Power iteration with two-sided bounds for two electrons on a triangle with a tail

The bonds ⟨ij⟩ are 1–2, 1–3, 2–3, 3–4. An up and a down electron hop with amplitude −t, and have energy U on the same site and V on bonded sites. Enclose the lowest eigenvalue E₀ for
  (a) t = 2 on 1–2, 3–4 and 1 elsewhere; U = 8; V = −1
  (b) t = 3; U = −4; V = −4
  (c) t = 2; U = 2; V = −1
  (d) t = 2; U = 3; V = 1

Bounds are rounded outwards (lower ones down, upper ones up). Percentages come from the rounded numbers as printed.

(a) Let ψ depend on the particles' sites, in the order named. No off-diagonal element is positive, so by Perron–Frobenius some ground state is nonnegative and has every symmetry. Up to the site permutation (1 2), and exchanging the electrons, the amplitudes (with their weights) are ψ₁ on [1,1] (2), ψ₂ on [1,2] (2), ψ₃ on [1,3] (4), ψ₄ on [1,4] (4), ψ₅ on [3,3] (1), ψ₆ on [3,4] (2), ψ₇ on [4,4] (1). The weight w counts the configurations that share an amplitude. H is symmetric for the squared norm Σ wψ², and ⟨H⟩ = Σ wψ(Hψ)/Σ wψ². On the amplitudes, H acts as
  (Hψ)₁ = 8ψ₁ − 4ψ₂ − 2ψ₃
  (Hψ)₂ = −4ψ₁ − ψ₂ − 2ψ₃
  (Hψ)₃ = −ψ₁ − ψ₂ − 3ψ₃ − 2ψ₄ − ψ₅
  (Hψ)₄ = −2ψ₃ − 2ψ₄ − ψ₆
  (Hψ)₅ = −4ψ₃ + 8ψ₅ − 4ψ₆
  (Hψ)₆ = −2ψ₄ − 2ψ₅ − ψ₆ − 2ψ₇
  (Hψ)₇ = −4ψ₆ + 8ψ₇

For any positive ψ, E₀ lies between the least and the greatest ratio Hψ/ψ (Collatz–Wielandt), taken entry by entry. A well-chosen constant minus H amplifies the ground state. Apply 7 − H repeatedly, removing common factors. Each row gives valid bounds, rounded outwards, with the first entry that sets each, and the best are kept:
ψ | Hψ | least ratio | greatest ratio
(1, 1, 1, 1, 1, 1, 1) | (2, −7, −8, −5, 0, −7, 4) | −8.0000 (ψ₃) | 4.0000 (ψ₇)
(5, 14, 15, 12, 7, 14, 3) | (−46, −64, −95, −68, −60, −58, −32) | −10.6667 (ψ₇) | −4.1428 (ψ₆)
(81, 162, 200, 152, 109, 156, 53) | (−400, −886, −1256, −860, −552, −784, −200) | −6.2800 (ψ₃) | −3.7735 (ψ₇)
The last ψ has ⟨H⟩ = −2194920/381388 ≤ −5.7550.

Hence −6.28 ≤ E₀ ≤ −5.7550, a gap of 11% of the trial energy's depth below the best unsymmetrized configuration (at −1). Numerically (uncertified) E₀ ≈ −5.8151, so the lower bound has 89% of the slack.

(b) Now
  (Hψ)₁ = −4ψ₁ − 6ψ₂ − 6ψ₃
  (Hψ)₂ = −6ψ₁ − 4ψ₂ − 6ψ₃
  (Hψ)₃ = −3ψ₁ − 3ψ₂ − 7ψ₃ − 3ψ₄ − 3ψ₅
  (Hψ)₄ = −3ψ₃ − 3ψ₄ − 3ψ₆
  (Hψ)₅ = −12ψ₃ − 4ψ₅ − 6ψ₆
  (Hψ)₆ = −6ψ₄ − 3ψ₅ − 4ψ₆ − 3ψ₇
  (Hψ)₇ = −6ψ₆ − 4ψ₇

Apply 7 − H repeatedly:
ψ | Hψ | least ratio | greatest ratio
(1, 1, 1, 1, 1, 1, 1) | (−16, −16, −19, −9, −22, −16, −10) | −22.0000 (ψ₅) | −9.0000 (ψ₄)
(23, 23, 26, 16, 29, 23, 17) | (−386, −386, −455, −195, −566, −326, −206) | −19.5173 (ψ₅) | −12.1176 (ψ₇)
(547, 547, 637, 307, 769, 487, 325) | (−9292, −9292, −10969, −4293, −13642, −7072, −4222) | −17.7400 (ψ₅) | −12.9907 (ψ₇)
The last ψ has ⟨H⟩ = −72302688/4368232 ≤ −16.5519.

Hence −17.7400 ≤ E₀ ≤ −16.5519, a gap of 9.5% of the trial energy's depth below the best unsymmetrized configuration (at −4). Numerically E₀ ≈ −16.7722, so the lower bound has 81% of the slack.

(c) Now
  (Hψ)₁ = 2ψ₁ − 4ψ₂ − 4ψ₃
  (Hψ)₂ = −4ψ₁ − ψ₂ − 4ψ₃
  (Hψ)₃ = −2ψ₁ − 2ψ₂ − 3ψ₃ − 2ψ₄ − 2ψ₅
  (Hψ)₄ = −2ψ₃ − 2ψ₄ − 2ψ₆
  (Hψ)₅ = −8ψ₃ + 2ψ₅ − 4ψ₆
  (Hψ)₆ = −4ψ₄ − 2ψ₅ − ψ₆ − 2ψ₇
  (Hψ)₇ = −4ψ₆ + 2ψ₇

Apply 6 − H repeatedly:
ψ | Hψ | least ratio | greatest ratio
(1, 1, 1, 1, 1, 1, 1) | (−6, −9, −11, −6, −10, −9, −2) | −11.0000 (ψ₃) | −2.0000 (ψ₇)
(12, 15, 17, 12, 16, 15, 8) | (−104, −131, −161, −88, −164, −111, −44) | −10.2500 (ψ₅) | −5.5000 (ψ₇)
(176, 221, 263, 160, 260, 201, 92) | (−1584, −1977, −2423, −1248, −2388, −1545, −620) | −9.2130 (ψ₃) | −6.7391 (ψ₇)
The last ψ has ⟨H⟩ = −6078128/695576 ≤ −8.7382.

Hence −9.2130 ≤ E₀ ≤ −8.7382, a gap of 6.1% of the trial energy's depth below the best unsymmetrized configuration (at −1). Numerically E₀ ≈ −8.8347, so the lower bound has 80% of the slack.

(d) Now
  (Hψ)₁ = 3ψ₁ − 4ψ₂ − 4ψ₃
  (Hψ)₂ = −4ψ₁ + ψ₂ − 4ψ₃
  (Hψ)₃ = −2ψ₁ − 2ψ₂ − ψ₃ − 2ψ₄ − 2ψ₅
  (Hψ)₄ = −2ψ₃ − 2ψ₄ − 2ψ₆
  (Hψ)₅ = −8ψ₃ + 3ψ₅ − 4ψ₆
  (Hψ)₆ = −4ψ₄ − 2ψ₅ + ψ₆ − 2ψ₇
  (Hψ)₇ = −4ψ₆ + 3ψ₇

Apply 6 − H repeatedly:
ψ | Hψ | least ratio | greatest ratio
(1, 1, 1, 1, 1, 1, 1) | (−5, −7, −9, −6, −9, −7, −1) | −9.0000 (ψ₃) | −1.0000 (ψ₇)
(11, 13, 15, 12, 15, 13, 7) | (−79, −91, −117, −80, −127, −79, −31) | −8.4667 (ψ₅) | −4.4285 (ψ₇)
(145, 169, 207, 152, 217, 157, 73) | (−1069, −1239, −1573, −1032, −1633, −1031, −409) | −7.5991 (ψ₃) | −5.6027 (ψ₇)
The last ψ has ⟨H⟩ = −3366644/464700 ≤ −7.2447.

Hence −7.5991 ≤ E₀ ≤ −7.2447, a gap of 4.9% of the trial energy's depth below the best unsymmetrized configuration (at 0). Numerically E₀ ≈ −7.2858, so the lower bound has 88% of the slack.